# Squares that vanish on the high-spin state: the three half-filled orbitals of ScH(CO)⁻, taken as a quartet

ScH(CO)⁻, linear at the metal. It lies along z. Bond lengths in Å: Sc–H 1.78; Sc–C 2.02; C–O 1.15. We keep 3 electrons in 3 localized ROHF/def2-SVP orbitals of the quartet, and freeze the other 34. Half filled in the mean field: 1 = sd(Sc), 2 = dyz(Sc) − py(C) + py(O), 3 = dxz(Sc) − px(C) + px(O).

H = Σ h_pq E_pq + ½ Σ (pq|rs) (E_pq E_rs − δ_qr E_ps), where E_pq = a†_p↑ a_q↑ + a†_p↓ a_q↓. It is defined by these rounded integrals, in millihartree, with h_pq = h_qp and (pq|rs) = (qp|rs) = (rs|pq). Any others are zero.
h11 = −492, h22 = −563, h33 = −563
(11|11) = 249, (11|22) = 243, (11|33) = 243, (22|22) = 336, (22|33) = 311, (33|33) = 336
(12|12) = 16, (13|13) = 16, (23|23) = 13

Proved bounds are rounded outwards. Means, estimates and other approximate numbers below are rounded one at a time, so a list of them can miss its exact total in the last digit, and one that shows as zero may just be small.

The determinant |↑↑↑⟩, with every spin up, is the only one with its spin, so it is an exact eigenstate. Its energy is E₀ = −492 − 563 − 563 + 243 + 243 + 311 − 16 − 16 − 13 = −866. Is it the lowest state of 3 electrons, and by how much? The aim is to decide that by writing H − E₀ as a sum of squares |A|² = A†A with nothing left over.

Diagonalizing in floating point finds no lower state, so try to prove that there is none.

## Which squares can appear

The squares must add up to zero in this state, so each A must annihilate it. Write E12 for E_pq with p = 1 and q = 2, n1 = E11 and T12 = E12 + E21. The state has no singlet pair to remove and no room to add one, so P_pp = a_p↓ a_p↑ and P_pq = a_q↓ a_p↑ + a_p↓ a_q↑ annihilate it, and so do their adjoints. No electron can move either, so E_pq − δ_pq annihilates it too. Operators that remove a triplet pair don't, so the repulsion of triplet pairs has to be disposed of in some other way. Between the pairs pq and rs it is (pr|qs) − (ps|qr), with the lower triangle
12: 227
13: 0, 227
23: 0, 0, 298

## Cancelling the triplet repulsion

Each electron has two partners, so for any symmetric matrix λ we may subtract λ(1) + λ(2) from the repulsion of every pair if we add 2 λ to h. With three orbitals, λ has just as many elements as the triplet matrix, and cancels it exactly. The diagonal needs λ_pp + λ_qq = (pp|qq) − (pq|pq), and the rest λ_pq = (pq|rr) − (pr|rq), where r is the third orbital:
λ11 = 78, λ22 = 149, λ33 = 149

What remains is H − E₀ = Σ M_xy P_x†P_y + f. Between the pairs pq and rs, M is half of (pr|qs) + (ps|qr) for the shifted repulsion:
P11: 93
P22: 16, 38
P33: 16, 13, 38
P12: 0, 0, 0, 16
P13: 0, 0, 0, 0, 16
P23: 0, 0, 0, 0, 0, 13
The one-electron part f vanishes in the high-spin state. With its highest level taken as zero, it is
f = 71 − 71 n1

## Paying for the one-electron part

Let N_s = Σ |P_pp|² + ½ Σ_{p<q} |P_pq|² count the singlet pairs. It equals (3.75 − S(S + 1))/2 for total spin S, and so does the same sum for the adjoints. Call the margin of a matrix the largest γ for which its quadratic form is still a sum of squares after subtracting γ N_s. It is the lowest eigenvalue between normalized pairs, which we round down and check exactly. M has the margin 25, but f favours pairing the electrons in its lowest eigenvectors, and has to be paid for first.

The squares of the adjoints supply one-electron terms. For different p, q and r,
P_pp P_pp† − P_pp† P_pp = 1 − n_p
P_pq P_pq† − P_pq† P_pq = 2 − n_p − n_q
P_pq P_pp† − P_pp† P_pq = −E_pq
P_rq P_rp† − P_rp† P_rq = −E_pq
So look for a symmetric Q with Σ Q_xy (P_y P_x† − P_x† P_y) = f, up to a multiple of the fixed number of electrons. Then what remains is Σ Q_xy P_y P_x† + Σ (M − Q)_xy P_x†P_y. The simplest solution pays for each level with its own P_pp, and for each hop with the P_pp of the lower of its two orbitals:
Q(P11, P11) = 71
Q has the margin 0 and M − Q has 9.6, so H − E₀ ≥ 9.6 N_s.

There are more unknowns than equations, so the other pairs can share the load. A numerical search for the largest total margin reaches about 23.2 (computed, not proved), and its rounded Q is
Q(P11, P11) = 70, Q(P22, P22) = 3, Q(P33, P33) = 3, Q(P12, P12) = 4, Q(P13, P13) = 4, Q(P11, P22) = 14, Q(P11, P33) = 14, Q(P22, P33) = 3
Q has the margin 0 and M − Q has 22.6, so H − E₀ ≥ 22.6 N_s.

## Result

So it is proved that the multiplet with S = 3/2 is the only ground state of this Hamiltonian, as Hund's first rule would suggest, with the energy −866 exactly, and that every other spin lies above it by at least the amount in the table. Only these orbitals take part, and they were optimized for one spin, so this doesn't settle the molecule's own spin.
The last column comes from diagonalizing in floating point, and isn't part of the proof.

| S | N_s | lower bound on its energy minus E₀ | computed |
| --- | --- | --- | --- |
| 1/2 | 1.5 | 33.9 | 35.1 |

# The same method for the three half-filled orbitals of ScH(CO)⁻ with its Sc–H bond stretched to 2.45 Å, taken as a quartet

ScH(CO)⁻, linear at the metal, with its Sc–H bond stretched from 1.78 to 2.45 Å. It lies along z. Bond lengths in Å: Sc–C 2.02; C–O 1.15. We keep 3 electrons in 3 localized ROHF/def2-SVP orbitals of the quartet, and freeze the other 34. Half filled in the mean field: 1 = sd(Sc), 2 = dyz(Sc) − py(C) + py(O), 3 = dxz(Sc) − px(C) + px(O).

H = Σ h_pq E_pq + ½ Σ (pq|rs) (E_pq E_rs − δ_qr E_ps), where E_pq = a†_p↑ a_q↑ + a†_p↓ a_q↓. It is defined by these rounded integrals, in millihartree, with h_pq = h_qp and (pq|rs) = (qp|rs) = (rs|pq). Any others are zero.
h11 = −524, h22 = −597, h33 = −597
(11|11) = 261, (11|22) = 253, (11|33) = 253, (22|22) = 340, (22|33) = 315, (33|33) = 340
(12|12) = 16, (13|13) = 16, (23|23) = 13

The determinant |↑↑↑⟩, with every spin up, is the only one with its spin, so it is an exact eigenstate. Its energy is E₀ = −524 − 597 − 597 + 253 + 253 + 315 − 16 − 16 − 13 = −942. Is it the lowest state of 3 electrons, and by how much? The aim is to decide that by writing H − E₀ as a sum of squares |A|² = A†A with nothing left over.

Diagonalizing in floating point finds no lower state, so try to prove that there is none.

## Which squares can appear

The state has no singlet pair to remove and no room to add one, so P_pp = a_p↓ a_p↑ and P_pq = a_q↓ a_p↑ + a_p↓ a_q↑ annihilate it, and so do their adjoints. Operators that remove a triplet pair don't, so the repulsion of triplet pairs has to be disposed of in some other way. Between the pairs pq and rs it is (pr|qs) − (ps|qr), with the lower triangle
12: 237
13: 0, 237
23: 0, 0, 302

## Cancelling the triplet repulsion

Each electron has two partners, so for any symmetric matrix λ we may subtract λ(1) + λ(2) from the repulsion of every pair if we add 2 λ to h. The diagonal needs λ_pp + λ_qq = (pp|qq) − (pq|pq), and the rest λ_pq = (pq|rr) − (pr|rq), where r is the third orbital:
λ11 = 86, λ22 = 151, λ33 = 151

What remains is H − E₀ = Σ M_xy P_x†P_y + f. Between the pairs pq and rs, M is half of (pr|qs) + (ps|qr) for the shifted repulsion:
P11: 89
P22: 16, 38
P33: 16, 13, 38
P12: 0, 0, 0, 16
P13: 0, 0, 0, 0, 16
P23: 0, 0, 0, 0, 0, 13
The one-electron part f vanishes in the high-spin state. With its highest level taken as zero, it is
f = 57 − 57 n1

## Paying for the one-electron part

Let N_s = Σ |P_pp|² + ½ Σ_{p<q} |P_pq|² count the singlet pairs. It equals (3.75 − S(S + 1))/2 for total spin S, and so does the same sum for the adjoints. M has the margin 25, but f favours pairing the electrons in its lowest eigenvectors, and has to be paid for first.

The simplest solution pays for each level with its own P_pp, and for each hop with the P_pp of the lower of its two orbitals:
Q(P11, P11) = 57
Q has the margin 0 and M − Q has 16.9, so H − E₀ ≥ 16.9 N_s.

A numerical search for the largest total margin reaches about 25.0 (computed, not proved), and its rounded Q is
Q(P11, P11) = 54, Q(P12, P12) = 3, Q(P13, P13) = 3, Q(P11, P22) = 5, Q(P11, P33) = 5
Q has the margin −1 and M − Q has 25, so H − E₀ ≥ 24 N_s.

## Result

So it is proved that the multiplet with S = 3/2 is the only ground state of this Hamiltonian, as Hund's first rule would suggest, with the energy −942 exactly, and that every other spin lies above it by at least the amount in the table. Only these orbitals take part, and they were optimized for one spin, so this doesn't settle the molecule's own spin.
The last column comes from diagonalizing in floating point, and isn't part of the proof.

| S | N_s | lower bound on its energy minus E₀ | computed |
| --- | --- | --- | --- |
| 1/2 | 1.5 | 36 | 41.0 |

# The same method for the three half-filled orbitals of ScH(CO)⁻ with its Sc–H bond stretched to 3.50 Å, taken as a quartet

ScH(CO)⁻, linear at the metal, with its Sc–H bond stretched from 1.78 to 3.50 Å. It lies along z. Bond lengths in Å: Sc–C 2.02; C–O 1.15. We keep 3 electrons in 3 localized ROHF/def2-SVP orbitals of the quartet, and freeze the other 34. Half filled in the mean field: 1 = sd(Sc), 2 = dyz(Sc) − py(C) + py(O), 3 = dxz(Sc) − px(C) + px(O).

H = Σ h_pq E_pq + ½ Σ (pq|rs) (E_pq E_rs − δ_qr E_ps), where E_pq = a†_p↑ a_q↑ + a†_p↓ a_q↓. It is defined by these rounded integrals, in millihartree, with h_pq = h_qp and (pq|rs) = (qp|rs) = (rs|pq). Any others are zero.
h11 = −552, h22 = −647, h33 = −647
(11|11) = 253, (11|22) = 253, (11|33) = 253, (22|22) = 351, (22|33) = 326, (33|33) = 351
(12|12) = 13, (13|13) = 13, (23|23) = 13

The determinant |↑↑↑⟩, with every spin up, is the only one with its spin, so it is an exact eigenstate. Its energy is E₀ = −552 − 647 − 647 + 253 + 253 + 326 − 13 − 13 − 13 = −1053. Is it the lowest state of 3 electrons, and by how much? The aim is to decide that by writing H − E₀ as a sum of squares |A|² = A†A with nothing left over.

Diagonalizing in floating point finds no lower state, so try to prove that there is none.

## Which squares can appear

The state has no singlet pair to remove and no room to add one, so P_pp = a_p↓ a_p↑ and P_pq = a_q↓ a_p↑ + a_p↓ a_q↑ annihilate it, and so do their adjoints. Operators that remove a triplet pair don't, so the repulsion of triplet pairs has to be disposed of in some other way. Between the pairs pq and rs it is (pr|qs) − (ps|qr), with the lower triangle
12: 240
13: 0, 240
23: 0, 0, 313

## Cancelling the triplet repulsion

Each electron has two partners, so for any symmetric matrix λ we may subtract λ(1) + λ(2) from the repulsion of every pair if we add 2 λ to h. The diagonal needs λ_pp + λ_qq = (pp|qq) − (pq|pq), and the rest λ_pq = (pq|rr) − (pr|rq), where r is the third orbital:
λ11 = 83.5, λ22 = 156.5, λ33 = 156.5

What remains is H − E₀ = Σ M_xy P_x†P_y + f. Between the pairs pq and rs, M is half of (pr|qs) + (ps|qr) for the shifted repulsion:
P11: 86
P22: 13, 38
P33: 13, 13, 38
P12: 0, 0, 0, 13
P13: 0, 0, 0, 0, 13
P23: 0, 0, 0, 0, 0, 13
The one-electron part f vanishes in the high-spin state. With its highest level taken as zero, it is
f = 51 − 51 n1

## Paying for the one-electron part

Let N_s = Σ |P_pp|² + ½ Σ_{p<q} |P_pq|² count the singlet pairs. It equals (3.75 − S(S + 1))/2 for total spin S, and so does the same sum for the adjoints. M has the margin 25, but f favours pairing the electrons in its lowest eigenvectors, and has to be paid for first.

The simplest solution pays for each level with its own P_pp, and for each hop with the P_pp of the lower of its two orbitals:
Q(P11, P11) = 51
Q has the margin 0 and M − Q has 22.9, so H − E₀ ≥ 22.9 N_s.

A numerical search for the largest total margin reaches about 25.0 (computed, not proved), and its rounded Q is
Q(P11, P11) = 51, Q(P11, P22) = 1, Q(P11, P33) = 1
Q has the margin −0.1 and M − Q has 24.2, so H − E₀ ≥ 24.1 N_s.

## Result

So it is proved that the multiplet with S = 3/2 is the only ground state of this Hamiltonian, as Hund's first rule would suggest, with the energy −1053 exactly, and that every other spin lies above it by at least the amount in the table. Only these orbitals take part, and they were optimized for one spin, so this doesn't settle the molecule's own spin.
The last column comes from diagonalizing in floating point, and isn't part of the proof.

| S | N_s | lower bound on its energy minus E₀ | computed |
| --- | --- | --- | --- |
| 1/2 | 1.5 | 36.15 | 38.0 |

# The same method for the three half-filled orbitals of CoOH⁻, taken as a quartet

CoOH⁻. It lies in the xy plane. Bond lengths in Å: O–H 0.96. We keep 3 electrons in 3 localized ROHF/def2-SVP orbitals of the quartet, and freeze the other 34. Half filled in the mean field: 1 = dxy(Co), 2 = d(Co), 3 = d′(Co).

H = Σ h_pq E_pq + ½ Σ (pq|rs) (E_pq E_rs − δ_qr E_ps), where E_pq = a†_p↑ a_q↑ + a†_p↓ a_q↓. It is defined by these rounded integrals, in millihartree, with h_pq = h_qp and (pq|rs) = (qp|rs) = (rs|pq). Any others are zero.
h11 = −2252, h22 = −2217, h33 = −2121, h23 = 1
(11|11) = 987, (11|22) = 929, (11|33) = 891, (22|22) = 965, (22|33) = 877, (33|33) = 957
(12|12) = 24, (13|13) = 41, (23|23) = 44
(11|23) = 5, (22|23) = −10, (33|23) = −10
(12|13) = −8

The determinant |↑↑↑⟩, with every spin up, is the only one with its spin, so it is an exact eigenstate. Its energy is E₀ = −2252 − 2217 − 2121 + 929 + 891 + 877 − 24 − 41 − 44 = −4002. Is it the lowest state of 3 electrons, and by how much? The aim is to decide that by writing H − E₀ as a sum of squares |A|² = A†A with nothing left over.

Diagonalizing in floating point finds no lower state, so try to prove that there is none.

## Which squares can appear

The state has no singlet pair to remove and no room to add one, so P_pp = a_p↓ a_p↑ and P_pq = a_q↓ a_p↑ + a_p↓ a_q↑ annihilate it, and so do their adjoints. Operators that remove a triplet pair don't, so the repulsion of triplet pairs has to be disposed of in some other way. Between the pairs pq and rs it is (pr|qs) − (ps|qr), with the lower triangle
12: 905
13: 13, 850
23: 0, 0, 833

## Cancelling the triplet repulsion

Each electron has two partners, so for any symmetric matrix λ we may subtract λ(1) + λ(2) from the repulsion of every pair if we add 2 λ to h. The diagonal needs λ_pp + λ_qq = (pp|qq) − (pq|pq), and the rest λ_pq = (pq|rr) − (pr|rq), where r is the third orbital:
λ11 = 461, λ22 = 444, λ33 = 389, λ23 = 13

What remains is H − E₀ = Σ M_xy P_x†P_y + f. Between the pairs pq and rs, M is half of (pr|qs) + (ps|qr) for the shifted repulsion:
P11: 65
P22: 24, 77
P33: 41, 44, 179
P12: 0, 0, 0, 24
P13: 0, 0, 0, −8, 41
P23: −8, −23, −23, 0, 0, 44
The one-electron part f vanishes in the high-spin state. With its highest level taken as zero, it is
f = 15 − n1 − 14 n3 + 27 T23

## Paying for the one-electron part

Let N_s = Σ |P_pp|² + ½ Σ_{p<q} |P_pq|² count the singlet pairs. It equals (3.75 − S(S + 1))/2 for total spin S, and so does the same sum for the adjoints. M has the margin 41.4, but f favours pairing the electrons in its lowest eigenvectors, and has to be paid for first.

The simplest solution pays for each level with its own P_pp, and for each hop with the P_pp of the lower of its two orbitals:
Q(P11, P11) = 1, Q(P33, P33) = 14, Q(P33, P23) = −27
Q has the margin −31.9 and M − Q has 37.8, so H − E₀ ≥ 5.9 N_s.

A numerical search for the largest total margin reaches about 41.5 (computed, not proved), and its rounded Q is
Q(P11, P11) = 4, Q(P22, P22) = 10, Q(P33, P33) = 7, Q(P12, P12) = 3, Q(P13, P13) = 20, Q(P23, P23) = 13, Q(P11, P22) = 3, Q(P22, P33) = 7, Q(P22, P23) = −10, Q(P33, P23) = −9, Q(P12, P13) = −8
Q has the margin −0.4 and M − Q has 41.2, so H − E₀ ≥ 40.8 N_s.

## Result

So it is proved that the multiplet with S = 3/2 is the only ground state of this Hamiltonian, as Hund's first rule would suggest, with the energy −4002 exactly, and that every other spin lies above it by at least the amount in the table. Only these orbitals take part, and they were optimized for one spin, so this doesn't settle the molecule's own spin.
The last column comes from diagonalizing in floating point, and isn't part of the proof.

| S | N_s | lower bound on its energy minus E₀ | computed |
| --- | --- | --- | --- |
| 1/2 | 1.5 | 61.2 | 75.5 |